Sturmian bounds for H₆⁵⁺ as a piece of the diamond lattice

Nuclei 1–6, each of charge 1, are fixed at (0,2,1), (1,1,2), (1,3,0), (2,0,1), (2,2,3) and (3,3,2), in units of 2/√3. An electron in ℝ³, at distances r₁, …, r₆ from them, has H = −½Δ − 1/r₁ − … − 1/r₆ in atomic units. We enclose its ground energy E.

Bounds are rounded outwards (lower ones down, upper ones up), and the ratios Mv/v up for E's lower bound and down for its upper one. Gaps and percentages of −E come from the printed bounds.

The point group Cs makes the sites within {1,5} and {3,6} equivalent. The table gives the distances Rᵢⱼ, the potential of the other charges Zⱼ, and ⟨H⟩ (rounded up) in each nucleus's own 1s orbital. Distances, overlaps and matrices are shown rounded, but used unrounded.
site | to 1 | to 2 | to 3 | to 4 | to 5 | to 6 | Σ Zⱼ/Rᵢⱼ | 1s energy
1 | 0 | 2 | 2 | 3.27 | 3.27 | 3.83 | 1.87 | −2.31
2 | 2 | 0 | 3.27 | 2 | 2 | 3.27 | 2.11 | −2.52
3 | 2 | 3.27 | 0 | 3.83 | 3.83 | 3.27 | 1.63 | −2.10
4 | 3.27 | 2 | 3.83 | 0 | 3.27 | 3.83 | 1.63 | −2.10
Site 2 gives E ≤ −2.52, and merging all 6 units of charge gives E ≥ −18.

In the inner product of −½Δ + k²/2, k/rᵢ = Σₙ Pᵢₙ/n, where Pᵢₙ projects on the n² Sturmians of shell n about site i (hydrogen orbitals, all with exponent k). So H ≥ −k²/2 exactly when K = Σ ZᵢPᵢₙ/n is at most k (Birman–Schwinger). Past shell N, replacing 1/n by 1/(N+1) raises K and gives a lower bound on E, while replacing it by 0 gives an upper bound. As Σₙ Pᵢₙ = 1, either leaves a finite matrix.

For N = 1, K ≤ 3 + ½Σ ZᵢPᵢ₁, and that sum's nonzero eigenvalues are those of Mᵢⱼ = S(Rᵢⱼ)Zⱼ, with the overlap S(R) = (1+kR)e^(−kR). For a positive v, the top one lies between the least and greatest (Mv)ᵢ/vᵢ (Collatz–Wielandt). At k = 3.55, S(2) = 0.0067 and the rest are under 0.0005. With v = 1 the greatest ratio is 1.021. So K ≤ 3 + 1.021/2 ≤ 3.55, and E ≥ −6.30125.
For the upper bound, K ≥ Σ ZᵢPᵢ₁. At k = 1.47, S(2) = 0.208, S(3.27) = 0.048 and S(3.83) = 0.024. Here are M, with its columns summed over equivalent sites, and a v:
M | 1,5 | 2 | 3,6 | 4 | v | Mv/v
1 | 1.048 | 0.208 | 0.232 | 0.048 | 6 | 1.477
2 | 0.417 | 1 | 0.095 | 0.208 | 7 | 1.530
3 | 0.232 | 0.048 | 1.048 | 0.024 | 4 | 1.503
4 | 0.095 | 0.208 | 0.048 | 1 | 4 | 1.555
So K reaches 1.477 ≥ 1.47, and E ≤ −1.08045.

More shells, with k tuned, give these bounds in interval arithmetic. Only functions invariant under Cs are needed, as the ground state is positive.
N | functions | tail 6/(N+1) | lower | upper | gap/(−E) | time
1 | 4 | 3 | −6.15 | −1.10 | 186% | 30 ms
2 | 18 | 2 | −3.70 | −1.63 | 76% | 30 ms
3 | 48 | 3/2 | −2.98 | −2.14 | 31% | 20 ms
4 | 100 | 6/5 | −2.80 | −2.49 | 11% | 50 ms
6 | 294 | 6/7 | −2.744 | −2.695 | 1.8% | 0.1 s
8 | 648 | 2/3 | −2.734 | −2.714 | 0.74% | 0.6 s
11 | 1584 | 1/2 | −2.7291 | −2.7210 | 0.30% | 4.0 s
From N = 6 to 11 the gap falls like N^−3.0. The upper bound passes site 2's −2.52 by N = 6. An uncertified Ritz calculation in 294 Gaussians gives −2.7261.

A cut only misprices the weight beyond it. Here, uncertified, are the N = 11 trial state's weights ⟨Pᵢₙ⟩ in percent, the Gaussians' ⟨1/rᵢ⟩ = −∂E/∂Zᵢ, and the same derivative of the N = 2 lower bound.
site | n=1 | 2 | 3 | 4 | 5 | 6 | n>6 | ⟨1/rᵢ⟩ | at N=2
1 | 12.5 | 21.9 | 29.7 | 23.7 | 8.0 | 1.5 | 2.7 | 0.587 | 1.17
2 | 37.5 | 34.6 | 18.2 | 6.6 | 1.8 | 0.4 | 0.9 | 0.897 | 1.54
3 | 2.5 | 7.7 | 19.3 | 29.4 | 24.6 | 9.9 | 6.6 | 0.387 | 0.915
4 | 4.6 | 13.6 | 29.7 | 32.4 | 13.6 | 2.2 | 3.9 | 0.466 | 0.998
So ⟨−½Δ⟩ ≈ −2.726 + 2×0.587 + 0.897 + 2×0.387 + 0.466 ≈ 0.59. Cutting only some sites from 8 shells to 2 drops the lower bound from −2.734 to −3.083 for {3,6} (13% of −E), −2.881 for {1,5} (5.4%), −2.837 for {4} (3.8%) and −2.756 for {2} (0.81%).

Taking one nucleus away, with the others fixed, releases its repulsion less the rise in E:
removed | N | new E | repulsion lost | net energy released
1 | 8 | [−2.272, −2.253] | [1.8734, 1.8735] | [1.397, 1.425]
2 | 10 | [−2.094, −2.083] | [2.1123, 2.1124] | [1.466, 1.486]
3 | 10 | [−2.3819, −2.3734] | [1.6346, 1.6347] | [1.278, 1.296]
4 | 10 | [−2.3223, −2.3130] | [1.6346, 1.6347] | [1.218, 1.236]
Losing nucleus 2 provably releases most among these.